The best shape of cluster for the extended Hubbard model on the Kekulé honeycomb lattice at n = 1

Spin-½ electrons move on an infinite two-dimensional lattice with sites A, B, C, D, E and F in each cell. Each cell's bonds, with the far end's cell offset in brackets, are of two types:
  α (in hexagons): A–B, A–F, B–C, C–D, D–E, E–F, with t = 1, V = 1
  β (between hexagons): A–D(1,0), B–E(0,1), F–C(1,−1), with t = 0.8, V = 0.8
Each site has three bonds.

  H = Σ_bonds [−t T_ij + V q_i q_j] + Σ_sites (U/2) q_i²,

with T_ij = Σ_σ (c†_iσ c_jσ + h.c.) and q_i = n_i − 1. Here U = 4. There is n = 1 electron per site, and e is the ground-state energy per site.

Which of these clusters of four sites gives the highest lower bound on e? Sites are named by position, so B10 is site B of cell (1,0).
  (a) A00 B00 E01 D10
  (b) A00 B00 C00 D10
  (c) A00 B00 E01 F01
  (d) A00 B00 C00 E01

Bounds are rounded outwards (lower ones down, upper ones up). Gaps come from the printed numbers.

Averaging a ground state over the lattice's symmetries keeps its energy and gives equivalent terms equal means. All sites are equivalent. So if a cluster operator h has the same total coefficient, for each type of term, as one cell of H, then 6e = ⟨h⟩, which is at least the lowest level λ of h over all sectors of particle number and Sᶻ. Particle–hole symmetry makes a chemical potential unnecessary. A cluster's means refer to the lowest state of h, or to a mixture if there are several. A cell has six α bonds and three β bonds, so with the sites numbered as listed, equal weights are:
cluster | bonds | shape | weight of a bond (α, β) | of a site
(a) | α 12, β 14 23 | path | 6, 3/2 | 3/2
(b) | α 12 23, β 14 | path | 3, 3 | 3/2
(c) | α 12 34, β 23 | path | 3, 3 | 3/2
(d) | α 12 23, β 24 | star | 3, 3 | 3/2

Upper bounds come from trial states. Uncorrelated sites, filled at random so as to minimize just the on-site terms, have energy 0. A Hartree–Fock state (local spins up to 0.28, hardly any net spin) gives e ≤ −0.7277. Separate strips holding 8/9 of the bonds, in matrix-product states of bond dimension 120, give e ≤ −0.7870. A gap is the distance from a lower bound to −0.7870, relative to the energy 0.7870 gained over the uncorrelated sites.

N lists the particle numbers in one optimal mixture, with uncertified probabilities.
cluster | equal weights | optimized weights | gap | N | seconds
(a) | −2.0456 | −1.6837 | 114% | 4 | <0.1
(b) | −1.5619 | −1.4194 | 80% | 4 | <0.1
(c) | −1.6882 | −1.6837 | 114% | 4 | <0.1
(d) | −1.2649 | −1.0432 | 33% | 2 (0.079), 3 (0.023), 4 (0.795), 5 (0.023), 6 (0.080) | <0.1

Cluster (d) is best either way. Reweighting helps (a) most, by 0.3619.

The weights of (c) round to
  h = −6(T_12 + T_34)/2 − 2.4 T_23 + 3.1(q_1² + q_4²)/2 + 8.9(q_2² + q_3²)/2 + 6(q_1 q_2 + q_3 q_4)/2 + 2.4 q_2 q_3.
With 0, 1, 2, … electrons the lowest levels are about 20.40, 7.12, −2.49, −6.90, −10.102, −6.90, −2.49, 7.12, 20.40. The proved minimum gives e ≥ −10.1022/6 = −1.6837.

The weights of (b) round to
  h = −4.2 T_12 − 1.8 T_23 − 2.4 T_14 + 5.6 q_1² + 4.95 q_2² + 0.4 q_3² + 1.05 q_4² + 4.2 q_1 q_2 + 1.8 q_2 q_3 + 2.4 q_1 q_4.
The levels are about 20.40, 4.22, −5.55, −7.42, −8.516, −7.42, −5.55, 4.22, 20.40. The proved minimum gives e ≥ −8.5162/6 ≥ −1.4194.

For (d), h is the sum over rows of the coefficient times the average of the operators.
operators | equal share | mean at equal shares (uncertified) | optimized coefficient, rounded
q_i², total 12:
  q_1², q_3² | 1/2 | 0.23 | 1.42
  q_2² | 1/4 | 0.44 | 10.52
  q_4² | 1/4 | 0.13 | 0.06
The terms that leave no choice add −6(T_12 + T_23)/2 − 2.4 T_24 + 6(q_1 q_2 + q_2 q_3)/2 + 2.4 q_2 q_4.
The levels are about 20.40, 0.07, −6.257, −6.258, −6.259, −6.258, −6.257, 0.07, 20.40. The proved minimum gives e ≥ −6.2589/6 ≥ −1.0432. Equal weights let ⟨q_2²⟩ exceed ⟨q_4²⟩ by 0.31, and the optimum brings both to about 0.32.

The gap 0.2562 of (d) splits among the terms of H by the difference of their uncertified means:
term | coefficient per site | mean in the bound | in the best trial state | part of the gap
T_ij on α bonds | −1 | 1.1362 | 1.1262 | 0.0100
T_ij on β bonds | −0.4 | 0.9039 | 0.3222 | 0.2327
q_i² | 2 | 0.3219 | 0.3054 | −0.0330
q_i q_j on α bonds | 1 | −0.1453 | −0.1316 | 0.0137
q_i q_j on β bonds | 0.4 | −0.1100 | −0.0278 | 0.0329
These approximate parts add up to 0.2563.

Two shapes can share H, each adding its own λ. Pairing (d) with (a), (b) or (c) gains nothing at this precision.

Result: −1.0432 ≤ e ≤ −0.7870, a gap of 33%. The lower bound comes from cluster (d), as worked above. The best mean-field energy found, −0.7277, is too high by 0.0593 to 0.3155.

With U and V tripled, the optimized bounds become (a) −1.0725, (b) −0.7444, (c) −1.0725 and (d) −0.4789, so the lead is unchanged.